Choosing moments to bound the energy of an acyclic C₁₂H₁₄ non-Kekulé diradical in the Pariser–Parr–Pople model

The molecule is C₁₂H₁₄, with the SMILES [CH2]C(=C)C(=C)C=C(C=C)C([CH2])=C. Its 12 carbons, numbered in that order, have one π orbital each, and the 11 bonds are 1–2–3, 4–5, 6–7–8–9, 10–11, 2–4, 4–6, 7–10 and 10–12. The Hamiltonian is H = −t Σ hᵢⱼ + U Σ nᵢ↑nᵢ↓ + Σ Vᵢⱼ(nᵢ − 1)(nⱼ − 1), where hᵢⱼ = Σσ (c†ᵢσ cⱼσ + h.c.) hops along a bond. Here t = 2.4 eV and U = 11.26 eV. The geometry is idealized as flat, with bonds of 1.4 Å and 120° angles; 1–2–4–5, 2–4–6–7, 4–6–7–10, 6–7–8–9 and 6–7–10–11 are trans. The last sum has each pair of atoms once. At r Å apart, Vᵢⱼ is Ohno's form U/√(1 + (Ur/14.4)²) rounded to 0.01 eV, which at the shortest distances gives 7.59 eV at 1.40 Å, 5.25 eV at 2.425 Å and 4.68 eV at 2.80 Å.

E₀ is the lowest energy of this finite lattice model with 12 π electrons. Which of 10 families of constraints raise a lower bound on it most?

Bounds are rounded outwards (lower ones down, upper ones up). Unless stated otherwise, gaps and percentages come from the printed numbers.

The Hückel levels are ±5.281, ±4.494, ±2.933, ±2.400, ±0.953 and 0 (twice) eV, so 12 free electrons leave an open shell, with two in the two orbitals at 0 eV, at a total of −32.12 eV. With the interaction, the best determinant found, with Sᶻ = 1, gives E₀ ≤ −21.3138 eV, and a Lanczos vector of spin 1 over 853,776 determinants gives E₀ ≤ −22.7305 eV. Their difference, 1.4167 eV, serves as the correlation energy.

A ground state makes the matrix ⟨A†B⟩ positive semidefinite for A, B in any list of operators, and has ⟨A†(Σnᵢ − 12)⟩ = 0, so the least ⟨H⟩ under these conditions is a lower bound. The first list has 1, cᵢσ, nᵢ, nᵢ↑nᵢ↓, cᵢ↑cᵢ↓, the spins Sᵢ and their adjoints. Averaging over spin rotations and particle–hole conjugation leaves 311 unknown moments, and the bound is −32.1231 eV, which up to rounding is no better than dropping the interaction. No state has the optimal moments found. They make atom 2 empty, single and double with probabilities p₀ = 0.000, p₁ = 1.000 and p₂ = 0.000, for which Cauchy–Schwarz limits √(⟨h₁₂⟩² + ⟨h₂₃⟩² + ⟨h₂₄⟩²) to √(8p₁)(√p₀ + √p₂) = 0.00, yet they have √(1.324² + 1.324² + 0.692²) = 2.00.

At atom 2 the equations of motion are
  [c₂↑, H] = −2.4c₁↑ − 2.4c₃↑ − 2.4c₄↑ + 11.26n₂↓c₂↑ + φc₂↑,
  [n₂↓c₂↑, H] = 11.26n₂↓c₂↑ + φn₂↓c₂↑ − 2.4(n₂↓c₁↑ − S⁻₂c₁↓ + c†₁↓c₂↑c₂↓) − 2.4(n₂↓c₃↑ − S⁻₂c₃↓ + c†₃↓c₂↑c₂↓) − 2.4(n₂↓c₄↑ − S⁻₂c₄↓ + c†₄↓c₂↑c₂↓),
where φ = 7.59(n₁ − 1) + 7.59(n₃ − 1) + 7.59(n₄ − 1) + 5.25(n₅ − 1) + … is the potential of the other atoms.
They suggest some of these 10 candidates, each taken together with adjoints, spin-rotated images and i ↔ j:
- Hubbard operators: nᵢ↓cᵢ↑ on the 12 atoms
- singlet pairs: cᵢ↑cⱼ↓ − cᵢ↓cⱼ↑ on the 11 bonds
- triplet pairs: cᵢ↑cⱼ↑ on the 11 bonds
- spin-dressed electrons: Sᶻᵢcⱼ↑ + S⁻ᵢcⱼ↓ on the 11 bonds
- pair-dressed holes: c†ⱼ↓cᵢ↑cᵢ↓ on the 11 bonds
- electron triples: cᵢ↑cᵢ↓cⱼ↑ on the 11 bonds
- spin twists: Sᵢ×Sⱼ on the 11 bonds
- distant charge dressings: nᵢcₖ↑ on the 14 pairs i, k two bonds apart
- two-site density matrices: ρ ⪰ 0 on the 11 bonds
- three-site density matrices: ρ ⪰ 0 on the 14 connected triples

Each round tries every candidate left. The table gives the share of the remaining gap that it closes, and the best is kept. A row ends when its family is kept. Nothing tried in round 6 reaches 2%, so we stop there. Figures for sets whose bounds aren't printed use unrounded values.

candidate | round 1 | round 2 | round 3 | round 4 | round 5 | round 6
Hubbard operators | 55%
singlet pairs | 33% | 0% | 0% | 0% | 1% | 0.4%
triplet pairs | 0% | 0% | 0% | 0% | 0% | 0%
spin-dressed electrons | 0% | 18% | 17%
pair-dressed holes | 34% | 3% | 9% | 7% | 7%
electron triples | 0% | 6% | 0% | 0.4% | 0.4% | 0.4%
spin twists | 0% | 0% | 0% | 0.3% | 0% | 0%
distant charge dressings | 0% | 33%
two-site density matrices | 28% | 6% | 0% | 0.4% | 0% | 0%
three-site density matrices | 54% | 31% | 13% | 17%

round | added | moments | largest block | seconds for the kept set | E₀ ≥ | gap/correlation energy
1 | Hubbard operators | 408 | 24 | 0.1 | −26.9241 | 296%
2 | distant charge dressings | 857 | 52 | 0.6 | −25.5487 | 199%
3 | spin-dressed electrons | 1425 | 74 | 1.9 | −25.0834 | 166%
4 | three-site density matrices | 1775 | 74 | 6.6 | −24.6850 | 138%
5 | pair-dressed holes | 2381 | 96 | 11 | −24.5460 | 128%

The distant charge dressings work together with the Hubbard operators: they raise the bound by under 0.001 eV in round 1, but by 1.3754 eV in round 2. Once the Hubbard operators are in, the gain from pair-dressed holes falls from 3.190 eV to 0.122 eV. Leaving one family out of the final set multiplies its gap by 1.23 (Hubbard operators), 1.15 (distant charge dressings), 1.27 (spin-dressed electrons), 1.21 (three-site density matrices) and 1.08 (pair-dressed holes).

Here are some uncertified moments of the optima found, beside the trial state's. Spin correlations are left out where the energy needn't fix them yet.

moment | round 1 | round 2 | round 5 | trial state
⟨n₁↑n₁↓⟩ | 0.084 | 0.092 | 0.120 | 0.109
⟨n₂↑n₂↓⟩ | 0.222 | 0.181 | 0.208 | 0.199
⟨n₃↑n₃↓⟩ | 0.090 | 0.085 | 0.111 | 0.112
⟨n₄↑n₄↓⟩ | 0.222 | 0.203 | 0.214 | 0.196
⟨n₅↑n₅↓⟩ | 0.124 | 0.126 | 0.152 | 0.152
⟨h₁₂⟩ | 1.259 | 1.256 | 1.273 | 1.242
⟨h₂₃⟩ | 1.278 | 1.217 | 1.223 | 1.258
⟨h₂₄⟩ | 0.758 | 0.740 | 0.703 | 0.614
⟨h₄₅⟩ | 1.464 | 1.450 | 1.477 | 1.576
⟨h₄₆⟩ | 0.998 | 0.990 | 0.973 | 0.814
⟨S₁·S₂⟩ | – | – | −0.251 | −0.261
⟨S₂·S₃⟩ | – | – | −0.243 | −0.264
⟨S₂·S₄⟩ | – | – | −0.065 | −0.057
⟨S₄·S₅⟩ | – | – | −0.307 | −0.371

The mean occupations per one-electron orbital, each rounded on its own, are:

level | round 1 | round 2 | round 5 | trial state
−5.281 | 1.997 | 1.984 | 1.980 | 1.970
−4.494 | 1.995 | 1.976 | 1.974 | 1.952
−2.933 | 1.972 | 1.949 | 1.949 | 1.929
−2.400 | 1.952 | 1.936 | 1.935 | 1.908
−0.953 | 1.777 | 1.795 | 1.856 | 1.810
0.000 | 1.000 | 1.000 | 1.000 | 1.000
0.953 | 0.223 | 0.205 | 0.144 | 0.190
2.400 | 0.048 | 0.064 | 0.065 | 0.092
2.933 | 0.028 | 0.051 | 0.051 | 0.071
4.494 | 0.005 | 0.024 | 0.026 | 0.048
5.281 | 0.003 | 0.016 | 0.020 | 0.030

With the multipliers checked in interval arithmetic, the families kept give −24.5460 ≤ E₀ ≤ −22.7305 eV. For the plain Hubbard model on the same graph, in units of t, here is the bracket with the first list and Hubbard operators, and the share of it that one more family closes.

model | Hubbard, U = 1t | Hubbard, U = 2t | Hubbard, U = 4t
E₀ ≤ | −10.888 | −8.884 | −6.126
E₀ ≥ | −11.203 | −9.544 | −7.219
singlet pairs | 0% | 0% | 0%
triplet pairs | 0% | 0% | 0%
spin-dressed electrons | 65% | 61% | 58%
pair-dressed holes | 12% | 10% | 8%
electron triples | 0% | 0% | 0%
spin twists | 0% | 0% | 0%
distant charge dressings | 25% | 15% | 7%
two-site density matrices | 0% | 0% | 0%
three-site density matrices | 49% | 37% | 35%